Ground state of 30 particles with the Coulomb repulsion 1/r in a 2D Mexican-hat trap

30 identical classical particles move in 2 dimensions, each with the energy U = ρ⁴/4 − ρ²/2 at distance ρ from the centre. Each of the 435 pairs adds v = 1/r, with r the straight-line distance. Enclose the lowest energy E₀ over all configurations.

Bounds are rounded outwards (lower ones down, upper ones up). Gaps come from the printed bounds.

The tangent in r² at r = 2.48 gives v ≥ 0.60483 − 0.032781r² (rounded outwards). As Σ_pairs r² ≤ 30 Σρ², each particle is left with U − 0.98343ρ² ≥ −2.2006, and E₀ ≥ 197.0. A regular 30-gon at ρ = 1.88 has the distances 0.393, 0.782, 1.162, 1.529, 1.88, 2.21, 2.516, 2.794, 3.042, 3.256, 3.435, 3.576, 3.678, 3.739, 3.76. Unrounded, they give v = 2.544, 1.279, 0.8607, 0.6539, 0.5319, 0.4525, 0.3975, 0.3579, 0.3287, 0.3071, 0.2911, 0.2796, 0.2719, 0.2674, 0.2660, with U = 1.3558, so E₀ ≤ 309.4.

The best of 600 numerical descents (2 mirror lines), with its particles grouped by ρ, and with distances and energies from the unrounded positions:
particles | ρ | azimuths φ (°) | nearest r | ΣU | Σv within
2 | 0.477 | 40 220 | 0.919 | −0.20 | 1.05
10 | 1.25 to 1.36 | 22 59 95 130 166 202 239 275 310 346 | 0.71 to 0.78 | −1.17 | 29.45
18 | 2.01 to 2.07 | 0 20 40 61 81 101 121 140 160 180 200 220 241 261 281 301 320 340 | 0.69 to 0.72 | 39.00 | 76.70
Pairs between rows add 15.69 (1 with 2), 18.01 (1 with 3), 101.22 (2 with 3). The total, verified and rounded up, gives E₀ ≤ 279.75.

Let K(x, x′) = Σ_m K_m(ρ, ρ′) cos m(φ − φ′). If each K_m is a positive semidefinite form in a few functions of ρ, then Σ_ij K, with i = j included, is a sum of squares. Subtracting it and sharing the one-body terms among the pairs gives E₀ ≥ 435 min [v − 2K(x, x′) + W(x) + W(x′)] with W = [U − K(x, x)]/29. With functions adapted to the trial configuration above, a semidefinite program picks K at sampled positions, and the minimum is then bounded rigorously on small cells, and far out by the growth of U. Its dual, the relaxed optimum, is a pair distribution that no configuration need have. The table gives its (uncertified) particle count and mean ρ in zones cut midway between the rows above. Gaps are relative to 30a|v′(a)| = 42.3, with a = 0.710 the median nearest distance.
functions for m = 0, 1, … | relaxed optimum | lower bound | gap | seconds
4 2 2 1 1 1 | 2.47 at 0.62, 1.08 at 1.27, 26.45 at 1.83 | 260.3 | 46% | 4.8
5 3 3 2 2 1 1 1 1 | 2.62 at 0.66, 4.7 at 1.33, 22.68 at 1.9 | 271.02 | 21% | 4.9
6 5 4 4 3 3 3 2 2 2 1 1 1 | 1.4 at 0.45, 8.67 at 1.21, 19.93 at 1.99 | 277.94 | 4.3% | 6.1
9 7 6 6 6 5 5 4 4 3 3 3 2 2 2 1 1 1 1 | 2.51 at 0.58, 9.95 at 1.35, 17.54 at 2.03 | 279.48 | 0.64% | 16
11 9 9 8 8 7 7 7 6 6 5 5 5 4 4 3 3 3 2 2 2 2 1 1 1 | 2.28 at 0.53, 10 at 1.33, 17.72 at 2.03 | 279.60 | 0.35% | 45

A harmonic costs nothing on a thin ring where its own sum vanishes. On the trial's largest row, the unrounded angles give Σ_ij cos m(φ − φ′) = 0, 0.03, 0, 2×10⁻⁶, 0, 0.0002, 0, 0.02, 0, 0.04, 0, 0.0002, 0, 0.004 for m = 1 to 14. Most of the best kernel's gap of 0.15 is lost in passing from sampled positions to whole cells.

The number n of particles with ρ < 0.875 is 2 in the trial and 2.28 in the best kernel's relaxed optimum. Once n is fixed, pairs with two, one or no particles there can have separate minima. For n = 2 a new kernel gives 1 × 0.636002 + 56 × 0.641464 + 378 × 0.643027 ≥ 279.62. One more kernel is made for n = 0 to 1 together and one for n = 3 to 30 together (215 s in all), and each n takes the best bound from any kernel, the earlier ones included:
n | E, at least
0 | 279.87
1 | 279.69
2 | 279.62
3 | 279.61
4 | 279.71
5 to 30 | 279.81
Bounds above 279.75 rule out all but n = 1 to 4 for a ground state. In all, 279.61 ≤ E₀ ≤ 279.75, a gap of 0.33% against the tangent's 196%.